Ten spin-polarized electrons on Haldane's sphere at 2l = 16 with Coulomb repulsion in the n = 1 level

N = 10 spin-polarized electrons share the 17 orbitals of one Landau level on a sphere, a finite shell with l = 8. That is one flux quantum above the value 2l = (3/2) N of the conjugate Laughlin ν = 2/3 state. With n_m the number of pairs of angular momentum 2l − m (m odd), and Haldane's pseudopotentials V_m as coefficients,
H = 0.4909 n₁ + 0.3909 n₃ + 0.2974 n₅ + 0.2572 n₇ + 0.2345 n₉ + 0.2208 n₁₁ + 0.2127 n₁₃ + 0.2085 n₁₅.
These are the rounded values for 1/r (in units of e²/εℓ) in the n = 1 Landau level, with r the chord in magnetic lengths ℓ and radius √7. There is no neutralizing background. Bound the ground-state energy E.

Bounds are rounded outwards (lower ones down, upper ones up), and the certificate's constant down. Gaps come from the printed numbers.

The 8 numbers n_m ≥ 0 sum to 45. Spread evenly over the pair states they give 15.075, the mean energy of all 19,448 states. The occupations 11100000111111100 of the L_z orbitals give E ≤ 14.654. An unrestricted determinant (0.1 s) gives E ≤ 14.635. The best vector in 734 occupation states (60 ms) gives E ≤ 14.535. Gaps to the best upper bound are given as shares of the 0.540 gained below that mean.

Minimizing ⟨H⟩ over mean n_m, under conditions that every state obeys, bounds E from below. The rank-k density multipole has the square G_k = 10 + 2 Σ R_k(m) n_m ≥ 0, where the 6j symbol in R_k(m) = 17(−1)^m{8 8 16−m; 8 8 k} makes it a polynomial in x = (16 − m)(17 − m)/144 − 1: R₁ = x, R₂ = (144 x² + x − 48)/95. The seven holes form h_m = n_m − (3/17) w_m ≥ 0 pairs in a channel of w_m states, so n₁ ≥ 93/17, n₃ ≥ 81/17, n₅ ≥ 69/17 and so on.
With G₁ alone, the minimum 13.210 has n₅ = 285/7 and n₇ = 30/7, where R₁ ≈ −0.083, −0.375 and G₁ = 0. Dually, with rounded multipliers, every V_m ≥ 0.3088 + 0.1378 R₁, and Σ R_k n_m ≥ −5, so E ≥ 45·0.3088 − 5·0.1378 ≥ 13.207.
With G₁ and G₂ alone, the minimum 14.233 has n₁ = 415/51, n₅ ≈ 28.72 and n₁₅ ≈ 8.14, where R₂ ≈ 0.175, −0.496, 0.958 and G₁ = G₂ = 0. Dually, again with rounded multipliers, every V_m ≥ 0.3456 + 0.2010 R₁ + 0.0637 R₂, so E ≥ 45·0.3456 − 5·0.2647 ≥ 14.228.
With G₁, …, G₃ alone, the minimum 14.249 has n₁ = 145/17, n₅ = 340/13, n₇ = 30/11 and n₁₅ ≈ 7.59, where R₃ ≈ −0.246, 0.110, 0.434, −0.917 and G₁ = G₂ = G₃ = 0.
With G₁, …, G₅ alone, the minimum 14.278 has n₁ ≈ 8.90, n₅ ≈ 25.94, n₁₁ ≈ 4.41 and n₁₃ ≈ 5.76, where R₅ ≈ −0.456, −0.101, 0.431, −0.039 and G₁ = G₂ = G₅ = 0.
Each row gives the bound, and the multipole that its minimum violates most, both from unrounded n_m.
conditions | E ≥ | gap | worst multipole | time
G_k, k ≤ 1 | 13.210 | 245% | G₂ = −33 | <1 ms
G_k, k ≤ 2 | 14.233 | 56% | G₅ = −16 | <1 ms
G_k, k ≤ 3 | 14.249 | 53% | G₅ = −17 | <1 ms
G_k, k ≤ 4 | 14.249 | 53% | G₅ = −17 | <1 ms
G_k, k ≤ 5 | 14.278 | 48% | G₆ = −19 | <1 ms
G_k, k ≤ 6 | 14.369 | 31% | G₁₀ = −8.4 | 1 ms
G_k, k ≤ 8 | 14.383 | 28% | G₁₀ = −7.2 | 1 ms
G_k, k ≤ 10 | 14.386 | 28% | G₁₁ = −6.2 | 2 ms
G_k, k ≤ 12 | 14.392 | 26% | G₁₄ = −1.2 | 2 ms
G_k, k ≤ 16 | 14.395 | 26% | all ≥ 0 | 3 ms
all G_k, holes | 14.408 | 24% | all ≥ 0 | 3 ms
Onsager's choice, subtracting the potential's own multipole expansion, gives 13.570 (gap 179%).

A rounded certificate for the full linear program subtracts
0.101 G₁ + 0.0308 G₂ + 0.0042 G₅ + 0.0033 G₆ + 0.0054 G₁₁ + 0.0071 h₃ + 0.0023 h₁₁
from H, leaving the constant −1.40871 and pair energies ≥ 0.35145. So E ≥ 45·0.35145 − 1.40871 ≥ 14.406. The best trial state's excess of 0.129 over that sits, by unrounded values, in G₂ (33%), h₃ (18%), G₅ (17%), G₁₁ (14%), G₆ (11%) and h₁₁ (3%), with the other 4% in smaller terms. The unrounded certificate, which isn't printed, proves the stronger 14.408.

For cubic O, O†O + OO† has no three-body part, so it constrains the n_m too. Its positivity for O = a†a†a† (T1: 19 blocks up to 3×3, 30 ms) gives 14.427 (gap 20%). Adding O = a†a†a (T2: 23 blocks up to 8×8, 70 ms) gives 14.485 (gap 9.3%). In all, 14.485 ≤ E ≤ 14.535, with the lower bound from the run with T2, whose own certificate isn't printed.

The mean n_m at each optimum, and the structure factor from all the unrounded n_m (uncertified):
m | x | spread evenly | linear program | + T1, T2 | best trial
1 | 0.67 | 10.26 | 8.38 | 8.72 | 8.15
3 | 0.26 | 8.93 | 4.76 | 6.08 | 7.93
5 | −0.08 | 7.61 | 15.38 | 10.84 | 9.66
7 | −0.38 | 6.29 | 5.31 | 7.57 | 7.10
9 | −0.61 | 4.96 | 4.98 | 5.64 | 5.53
11 | −0.79 | 3.64 | 1.94 | 3.60 | 3.69
13 | −0.92 | 2.32 | 2.89 | 1.86 | 2.11
15 | −0.99 | 0.99 | 1.36 | 0.68 | 0.82
G_k/10 for k = 1, …, 12, linear program: 0, 0, 0.81, 1.31, 0, 0, 0.62, 1.26, 1.03, 0.03, 0, 0.26.
+ T1, T2: 0.00, 0.09, 1.06, 0.62, 0.29, 0.27, 0.62, 0.83, 0.69, 0.44, 0.29, 0.27.
Best trial: 0.003, 0.14, 0.83, 0.67, 0.51, 0.44, 0.57, 0.65, 0.56, 0.40, 0.33, 0.33.

Adding ⟨H⟩ ≤ 14.535 and extremizing each quantity proves that every ground state has 6.54 ≤ ⟨n₁⟩ ≤ 9.49, 5.29 ≤ ⟨n₃⟩ ≤ 10.75, 2.11 ≤ ⟨G₃⟩ ≤ 12.16 and G₁ ≤ 0.497. As L(L + 1) = 72 G₁, its angular momentum is L ≤ 5, out of a possible 35.